Is Seidl's plan optimal for four electrons with a softened Coulomb repulsion?

On a continuous line, the unit cells from x = 0 to 12 have constant densities ρ = A 0.4, B 0.65, C 0.95, D 0.65, E 0.35, F 0.25, G 0.15, H 0.15, J 0.15, K 0.1, L 0.1, M 0.1. Pairs at distance d repel with w = 1/√(d² + 4). V is the least mean repulsion of any plan, a joint distribution of the 4 positions with density ρ.

Bounds on V are rounded outwards (lower ones down, upper ones up), and percentages come from the printed numbers. Numbers after “at least” are rounded down, and those after “within” up, as is the constant κ.

With ∫xρ = 15.3 and ∫x²ρ ≈ 89.333, the mean d² of a pair is at most (2/3)(89.333 − 234.09/4) ≈ 20.54, which would need a fixed centre of mass. As w is falling and convex in d², V ≥ 1.211.

The running totals of ρ are 0.4, 1.05, 2, 2.65, 3, 3.25, 3.4, 3.55, 3.7, 3.8, 3.9, 4. Seidl's plan puts particles where they reach t, t + 1, t + 2 and t + 3, for t uniform in (0, 1), moving linearly through
t | positions | repulsion, at the unrounded positions
0 | 0, 1.92, 3, 5 | 1.890
0.05 | 0.13, 2, 3.08, 5.2 | 1.877
0.25 | 0.63, 2.21, 3.38, 6 | 1.828
0.4 | 1, 2.37, 3.62, 7 | 1.751
0.55 | 1.23, 2.53, 3.85, 8 | 1.671
0.65 | 1.38, 2.63, 4, 8.67 | 1.627
0.7 | 1.46, 2.68, 4.14, 9 | 1.599
0.8 | 1.62, 2.79, 4.43, 10 | 1.526
0.9 | 1.77, 2.89, 4.71, 11 | 1.464
1 | 1.92, 3, 5, 12 | 1.409
Integrating over t gives V ≤ 1.68356. The plan would be optimal if w were convex in d, but w is concave below d ≈ 1.41. The tangent at d = 2.55 stays under w down to 0, and using it on that stretch makes w convex and gives V ≥ 1.65284. The two differ because neighbours come within 1.08.

A plan on cell centres becomes a continuous one, with the same distances, when all particles slide together across their cells. This one gives V ≤ 1.697:
probability | cells | d | repulsion, rounded
0.2 | ACDF | 2, 3, 5, 1, 3, 2 | 0.354 + 0.277 + 0.186 + 0.447 + 0.277 + 0.354 = 1.895
0.15 | ACDG | 2, 3, 6, 1, 4, 3 | 0.354 + 0.277 + 0.158 + 0.447 + 0.224 + 0.277 = 1.737
0.05 | ACDH | 2, 3, 7, 1, 5, 4 | 0.354 + 0.277 + 0.137 + 0.447 + 0.186 + 0.224 = 1.625
0.05 | BBDF | 0, 2, 4, 2, 4, 2 | 0.500 + 0.354 + 0.224 + 0.354 + 0.224 + 0.354 = 2.010
0.1 | BCDH | 1, 2, 6, 1, 5, 4 | 0.447 + 0.354 + 0.158 + 0.447 + 0.186 + 0.224 = 1.816
0.1 | BCDJ | 1, 2, 7, 1, 6, 5 | 0.447 + 0.354 + 0.137 + 0.447 + 0.158 + 0.186 = 1.729
0.05 | BCEJ | 1, 3, 7, 2, 6, 4 | 0.447 + 0.277 + 0.137 + 0.354 + 0.158 + 0.224 = 1.597
0.1 | BCEK | 1, 3, 8, 2, 7, 5 | 0.447 + 0.277 + 0.121 + 0.354 + 0.137 + 0.186 = 1.522
0.1 | BCEL | 1, 3, 9, 2, 8, 6 | 0.447 + 0.277 + 0.108 + 0.354 + 0.121 + 0.158 = 1.465
0.1 | BCEM | 1, 3, 10, 2, 9, 7 | 0.447 + 0.277 + 0.098 + 0.354 + 0.108 + 0.137 = 1.421

For a lower bound, take any plan and round each coordinate up or down at random, independently and without bias, to a mesh of spacing h. That adds a variance of h²/6 on average, so if w″ ≤ κ the repulsion rises by at most κh²/6 for each pair, or κh² in all. Here w″ peaks at d² = 6, and κ = 0.0253 suffices. Whatever the plan, each cell's weight goes equally to its ends, giving node occupations m. So for any potential u on the nodes, the rounded plan costs at least the mesh bound, Σmu + min(repulsion − Σu), minimized over all their configurations. For h = 1, with an optimal u rounded:
x = 0, 1, 2, 3, 4, 5, 6, 7, 8, 9, 10, 11, 12: m = 0.2, 0.525, 0.8, 0.8, 0.5, 0.3, 0.2, 0.15, 0.15, 0.125, 0.1, 0.1, 0.05; u = 0.473, 0.653, 0.809, 0.843, 0.77, 0.649, 0.488, 0.346, 0.238, 0.156, 0.095, 0.042, 0
Rounded down, Σmu is 2.5571 and the minimum is −0.8795, with particles at 1, 3, 3 and 6.

Finer meshes, with upper bounds from sliding plans across cells of side h (the best of which stands for V in gap/V), give
h | nodes | mesh bound | κh², rounded up | V ≥ | V ≤ | gap/V | time
1 | 13 | 1.677 | 0.026 | 1.651 | 1.697 | 2.7% | 0.01 s
1/2 | 25 | 1.6814 | 0.0064 | 1.6750 | 1.6865 | 0.68% | 0.02 s
1/4 | 49 | 1.68246 | 0.00159 | 1.68087 | 1.68383 | 0.18% | 0.3 s
1/8 | 97 | 1.68263 | 0.00040 | 1.68223 | 1.68311 | 0.052% | 3 s

In the finest mesh plan, particles can coincide, and the centre of mass has variance 0.68, against 0.73 in Seidl's. A particle's mean distance to its nearest neighbour, by its cell, is (uncertified)
cell | A | B | C | D | E | F | G | H | J | K | L | M
Seidl's plan | 1.66 | 1.21 | 1.19 | 1.21 | 1.68 | 2.31 | 3.00 | 3.77 | 4.53 | 5.21 | 5.93 | 6.64
mesh plan | 1.79 | 1.04 | 1.10 | 1.14 | 1.83 | 2.26 | 3.08 | 3.77 | 4.52 | 5.23 | 5.93 | 6.65

The best of these bounds are 1.68223 ≤ V ≤ 1.68311, so Seidl's plan is too high by at least 0.026%. Changing the range in w = 1/√(d² + s), and taking the better of the mesh h = 1/8 and the bounds from Seidl's plan:
s | V ≥ | V ≤ | Seidl's plan | which is
0.25 | 2.3783 | 2.3784 | 2.3784 | optimal, as the tangent at d = 0.64 leaves w unchanged at all its distances
1 | 2.1392 | 2.1406 | 2.1406 | within 0.066%, but not proved optimal
9 | 1.35922 | 1.35956 | 1.36202 | too high by at least 0.18%
36 | 0.846021 | 0.846101 | 0.849404 | too high by at least 0.39%